Lower bounds from smaller clusters, for charges (−3, +2, −2, +3) of masses (3, 1.5, 1.5, 1) in a plane

Four point charges move in a continuous plane, with H = Σ pᵢ²/2mᵢ + Σᵢ<ⱼ qᵢqⱼ/rᵢⱼ and ħ = 1. Particles 1 to 4 have charges −3, +2, −2, +3 and masses 3, 1.5, 1.5, 1. E is the bottom of the spectrum, at zero total momentum. Labels such as 12 name groups of particles. Bound E by splitting H.

Bounds are rounded outwards (lower ones down, upper ones up), with each ν in the sums over pairs rounded down. Gaps, and percentages of them, come from the printed numbers.

If H is split into pieces, E is at least the sum of their ground energies. An attraction −g/r with kinetic energy νk²/2, where the momentum k is conjugate to the separation, has the ground energy −2g²/ν. An isolated pair has ν = 1/mᵢ + 1/mⱼ:
attracting pairs | g | ν | energy alone
12 | 6 | 1 | −72
14 | 9 | 4/3 | −121.5
23 | 4 | 4/3 | −24
34 | 6 | 5/3 | −43.2

Drop the repulsions (13, 24) and divide each particle's kinetic energy equally among its attractions. Rounded down, the pairs get ν₁₂ = 0.5; ν₁₄ = ν₂₃ = 2/3; ν₃₄ = 5/6, so E ≥ −2[36/0.5 + 81/(2/3) + 16/(2/3) + 36/(5/6)] = −521.40. Better, particle 1 gives 0.46 to 12 and 0.54 to 14; 2 gives 0.73 to 12 and 0.27 to 23; 3 gives 0.37 to 23 and 0.63 to 34; 4 gives 0.78 to 14 and 0.22 to 34. Then ν₁₂ = ν₃₄ = 0.64; ν₁₄ = 0.96; ν₂₃ = 0.4266, and E ≥ −2[2 × 36/0.64 + 81/0.96 + 16/0.4266] ≥ −468.77.

At zero total momentum p₁ can be eliminated, and any combination Σcₙpₙ with cⱼ − cᵢ = 1 (and c₁ = 0) is conjugate to the separation of i and j. A semidefinite program picks
k₁₂ = p₂ + 0.383p₃ + 0.19p₄, ν₁₂ = 0.825
k₁₄ = 0.213p₂ + 0.395p₃ + p₄, ν₁₄ = 1.17
k₂₃ = −0.388p₂ + 0.612p₃ + 0.102p₄, ν₂₃ = 0.694
k₃₄ = −0.125p₂ − 0.651p₃ + 0.349p₄, ν₃₄ = 1.026
To three decimals, Σνk² is 0.999p₂² + 0.998p₃² + 1.332p₄² + 0.666p₂·p₃ + 0.667p₂·p₄ + 0.665p₃·p₄, and twice the kinetic energy is p₂² + p₃² + 1.333p₄² + 0.667p₂·p₃ + 0.667p₂·p₄ + 0.667p₃·p₄. Unrounded, the latter minus the former is positive semidefinite. So E ≥ −2[36/0.825 + 81/1.17 + 16/0.694 + 36/1.026] ≥ −342.02.

A triple can also keep part of a repulsion. Each takes a positive part of the kinetic form, which fixes its three ν (rounded here, with their shares of the isolated values; the rest of each is spent in triples that lack that pair). Its energy is at least inf (hφ)/φ for its Hamiltonian h and any φ > 0 (Barta). Here log φ is a polynomial of 255 terms in compactified distances, and Bernstein expansions verify the infimum. With optimized shares:
124: potential −4.8/r₁₂ − 5.22/r₁₄ + 5.58/r₂₄, with ν₁₂ = 0.6814 (68%), ν₁₄ = 0.7215 (54%), ν₂₄ = 0.5291 (32%). Its pair 14 alone would have −75.53, and the triple is above −77.672.
123: potential −1.2/r₁₂ − 3.12/r₂₃ + 1.56/r₁₃, with ν₁₂ = 0.2727 (27%), ν₂₃ = 0.8118 (61%), ν₁₃ = 0.1864 (19%). Its pair 23 alone would have −23.98, and the triple is above −24.766.
234: potential −0.88/r₂₃ − 0.48/r₃₄ + 0.42/r₂₄, with ν₂₃ = 0.2460 (18%), ν₃₄ = 0.1501 (9.0%), ν₂₄ = 0.0297 (1.8%). Its pair 23 alone would have −6.296, and the triple is above −7.999, by a smaller φ of 71 terms.
134: potential −3.78/r₁₄ − 5.52/r₃₄ + 4.44/r₁₃, with ν₁₄ = 0.6029 (45%), ν₃₄ = 1.2275 (74%), ν₁₃ = 0.2872 (29%). Its pair 34 alone would have −49.65, and the triple is above −60.763.
So E ≥ −77.672 − 24.766 − 7.999 − 60.763 ≥ −171.20.

From above, 200 correlated Gaussians give E ≤ −152.72, in ball arithmetic. Relative to that energy:
pieces | E ≥ | gap | seconds
pairs, equal shares | −521.40 | 241% | –
pairs, tuned shares | −468.77 | 207% | –
pairs, mixed momenta | −342.02 | 124% | 0.02
triples | −171.20 | 12% | 240
Thus −171.20 ≤ E ≤ −152.72, from the row for triples. Triples close 90% of the gap that pairs leave.

The rest is uncertified. The triples' own trial energies add up to −168.21, so up to about 16% of their gap comes from bounding them, and the rest from the splitting. With the repulsions dropped, the best triples would give about −329. In the Gaussian state the repulsion is 46.5 (13) and 52.2 (24), or 52% of the pairs' gap of 189.30. Each triple's mean in that state exceeds its bound. The last column is the loss, relative to |E|, of the best splitting without that triple and its copies.
triple | mean | excess, over all copies | loss without it
124 | −71.438 | 6.234 | 28%
123 | −21.033 | 3.733 | 3.0%
234 | −5.684 | 2.315 | under 0.5%
134 | −54.573 | 6.190 | 24%

The relaxations' optimal ⟨1/r⟩, beside the Gaussian state's:
pairs | coupling | pairs' optimum | triples' optimum | Gaussians
12 | −6 | 29.1 | 16 | 14.3
13 | +6 | dropped | 7.7 | 7.75
14 | −9 | 30.8 | 22 | 23.8
23 | −4 | 23.1 | 13 | 11.1
24 | +6 | dropped | 7.1 | 8.70
34 | −6 | 23.4 | 13 | 9.98